An off-centre donor in a flat parabolic dot

The confinement has ω_x = 0.25 and ω_y = 0.25. In effective atomic units and without spin, H = ½p² + 0.03125(x − 0.5)² + 0.03125y² − 1/r. Enclose E, the lowest level with odd parity under y → −y, in the 2D continuum.

Bounds, including intermediate ones, are rounded outwards (lower ones down, upper ones up). Gaps and percentages come from the printed numbers.

Expanded, H = H₀ − 1/r with H₀ = ½p² + 0.03125r² − 0.03125x + 0.0078125. Its normal modes have Ω = 0.25 along x; Ω = 0.25 along y, with one quantum of 0.25 for the odd parity. So its spectrum in the sector starts at E₀ = 0.5.

Dropping the harmonic terms leaves the Coulomb level n = 3/2, so E ≥ −2/9. Giving 0.345p² to the attraction puts its level n = 3/2 at −(2/9)/0.69. Then H₀ − 0.345p² starts at 0.5·√0.31 ≥ 0.2783. Together, E ≥ −0.0438. From above, the trial function r e^(−λr) with n, abs(m) = 3/2, 1 has ⟨H⟩ = 0.5λ² − (2/3)λ + 0.0078125 + (5/32)/λ², and λ = 0.99 gives E ≤ −0.0027.

To prove E ≥ ε, show that H − ε has no negative eigenvalue. For a share t of the kinetic energy, write H − ε = [t(p² + λ²)/2 − 1/r] + W. The bracket is diagonal in the Sturmians, which are Coulomb functions with the common exponent λ and ⟨1/r⟩ = 1. Its entries are tλn − 1, with n = radial nodes + |m| + ½, so only the first few are negative. If W ≥ 0, then W ≥ WP(PWP)⁻¹PW for any projector P (Aronszajn), and with P on a few Sturmians that leaves a finite matrix. For one function φ, with w = ⟨s, Wφ⟩ on each Sturmian s, the determinant changes sign, so that one negative eigenvalue is lifted, if ⟨φ, Wφ⟩ + Σw²/(tλn − 1) < 0. Sturmians left out of a table have w = 0.

Take t = 0.5764, λ = 1.1 and ε = −0.0235. Then H₀ − 0.2882p² starts at 0.5·√0.4236 ≥ 0.32542. That is at least ε + tλ²/2 = 0.325222, so W ≥ 0. For the single Sturmian φ with n, abs(m) = 3/2, 1,
  Wφ = [0.69894/r − 0.5736875 + 0.03125r² − 0.03125x]φ.
The table has each operator's element between s and φ at λ = 1. By scaling, w is their sum with the weights −0.5736875/1.1 ≈ −0.521534, 0.03125/1.1³ ≈ 0.0234786 and −0.03125/1.1² ≈ −0.0258264, plus 0.69894 for s = φ.
s (n, abs(m)) | overlap | r² | x | w | tλn − 1 | w²/(tλn − 1)
3/2, 1 | 3/2 | 15/2 | 0 | 0.09273 | −0.04894 | −0.1757
5/2, 1 | −√3/2 | −15√3/2 | 0 | 0.1467 | 0.5851 | 0.03678
5/2, 2 | 0 | 0 | 5√3/4 | −0.05592 | 0.5851 | 0.005344
7/2, 1 | 0 | 15√6/4 | 0 | 0.2157 | 1.21914 | 0.03816
7/2, 2 | 0 | 0 | −√15/4 | 0.02501 | 1.21914 | 5.1e-4
9/2, 1 | 0 | −3√10/4 | 0 | −0.05568 | 1.85318 | 0.001673
The last column and ⟨φ, Wφ⟩ = 0.09273 add up to −5.0e-4 < 0. That lifts the bracket's only negative entry, so E ≥ −0.0235.

A mixture φ = Σ c·s does better, at t = 0.46, λ = 1.3 and ε = −0.023. Then H₀ − 0.23p² starts at 0.5·√0.54 ≥ 0.36742. That covers ε + tλ²/2 = 0.3657. With ⟨X⟩ for ⟨s, Xφ⟩ at λ = 1.3,
  w = ⟨s, Wφ⟩ = 0.702·n·c − 0.8141875⟨1⟩ + 0.03125⟨r²⟩ − 0.03125⟨x⟩.
s (n, abs(m)) | c | ⟨1⟩ | ⟨r²⟩ | ⟨x⟩ | w | tλn − 1 | w²/(tλn − 1)
3/2, 1 | 20 | 25.075 | 81.832 | 0 | 3.201 | −0.103 | −99.48
5/2, 1 | −3 | −18.005 | −147.74 | 0 | 4.778 | 0.495 | 46.12
5/2, 2 | 0 | 0 | 0 | 30.71 | −0.9597 | 0.495 | 1.861
7/2, 1 | −1 | 0.5713 | 101.0 | 0 | 0.2341 | 1.093 | 0.050
7/2, 2 | 0 | 0 | 0 | −15.478 | 0.4837 | 1.093 | 0.21
9/2, 1 | 0 | 1.490 | −7.970 | 0 | −1.462 | 1.691 | 1.264
9/2, 2 | 0 | 0 | 0 | −1.829 | 0.05716 | 1.691 | 0.0019
11/2, 1 | 0 | 0 | −19.987 | 0 | −0.6246 | 2.289 | 0.17
11/2, 2 | 0 | 0 | 0 | 1.8565 | −0.05802 | 2.289 | 0.0015
13/2, 1 | 0 | 0 | 6.387 | 0 | 0.1996 | 2.887 | 0.014
Here Σ cw = 49.45 and the last column sums to −49.79. Their total is negative, so E ≥ −0.023.

Now P takes all Sturmians with n ≤ N. The upper bound is Rayleigh–Ritz's in the same shells, with its own λ, and both are checked in interval arithmetic.
N | functions | λ | t | lower | upper | gap/binding | seconds, given λ
3/2 | 1 | 1.1 | 0.5764 | −0.0234 | −0.002 | 0.041 | 0.02
5/2 | 3 | 1.5 | 0.3723 | −0.02273 | −0.0179 | 0.0093 | 0.02
7/2 | 6 | 1.8 | 0.2763 | −0.02241 | −0.02113 | 0.0025 | 0.02
11/2 | 15 | 1.8 | 0.2762 | −0.022122 | −0.022052 | 1.3e-4 | 0.03
15/2 | 28 | 1.8 | 0.2762 | −0.0221113 | −0.0221072 | 7.9e-6 | 0.04
21/2 | 55 | 2 | 0.2303 | −0.022109043 | −0.022108972 | 1.4e-7 | 0.05
The binding energy obeys 0.522108972 ≤ E₀ − E ≤ 0.522109043, and relative gaps use its lower end. The earlier lower bounds fall short of the best upper one by 38% (free atom), 4.2% (shared kinetic energy), 0.27% (one-function projection) and 0.17% (mixture). For a host like InAs (mass 0.023, permittivity 15) the energy unit is 2.78 meV, so this level lies about 1.45 meV below E₀.

Perturbation theory from −2/9 adds 23/64 at first order, and −0.8829 (|m| = 1) and −0.01699 (|m| = 2) at second order. Its total, −0.763, is below the best lower bound by 142% of the binding energy.

Keeping only the lowest angular momenta, at N = 11/2 and the same λ, with t searched afresh:
max abs(m) | its weight in ψ at N = 21/2 (uncertified) | lower | upper
1 | 0.9936 | −0.02275 | −0.0193
2 | 0.0063 | −0.022124 | −0.022034
3 | 2.5e-5 | −0.022122 | −0.022052
4 | 7.4e-8 | −0.022122 | −0.022052

The best Ritz function's moments (uncertified), with the first trial's in brackets, are ⟨1/r⟩ ≈ 0.629 (0.660), ⟨x²⟩ ≈ 1.20 (1.28), ⟨y²⟩ ≈ 3.48 (3.83) and ⟨x⟩ ≈ 0.172 (0).

Other levels, bounded the same way:
sector | level | lower | upper | level − E ≥ | ≤
even in y | 1 | −1.98069 | −1.98068 | −1.95859 | −1.95857

The sector's lowest level of H + gx is concave in g, and its slope is the mean ⟨x⟩. So the chords between lower bounds at ±g and E ≤ −0.022108972 enclose that mean.
g | lower at g | lower at −g | mean ≥ | ≤
0.009 | −0.020788763 | −0.023882696 | 0.146 | 0.198
0.0009 | −0.021956715 | −0.022265891 | 0.1691 | 0.1744
0.00009 | −0.022093608 | −0.022124525 | 0.1707 | 0.1729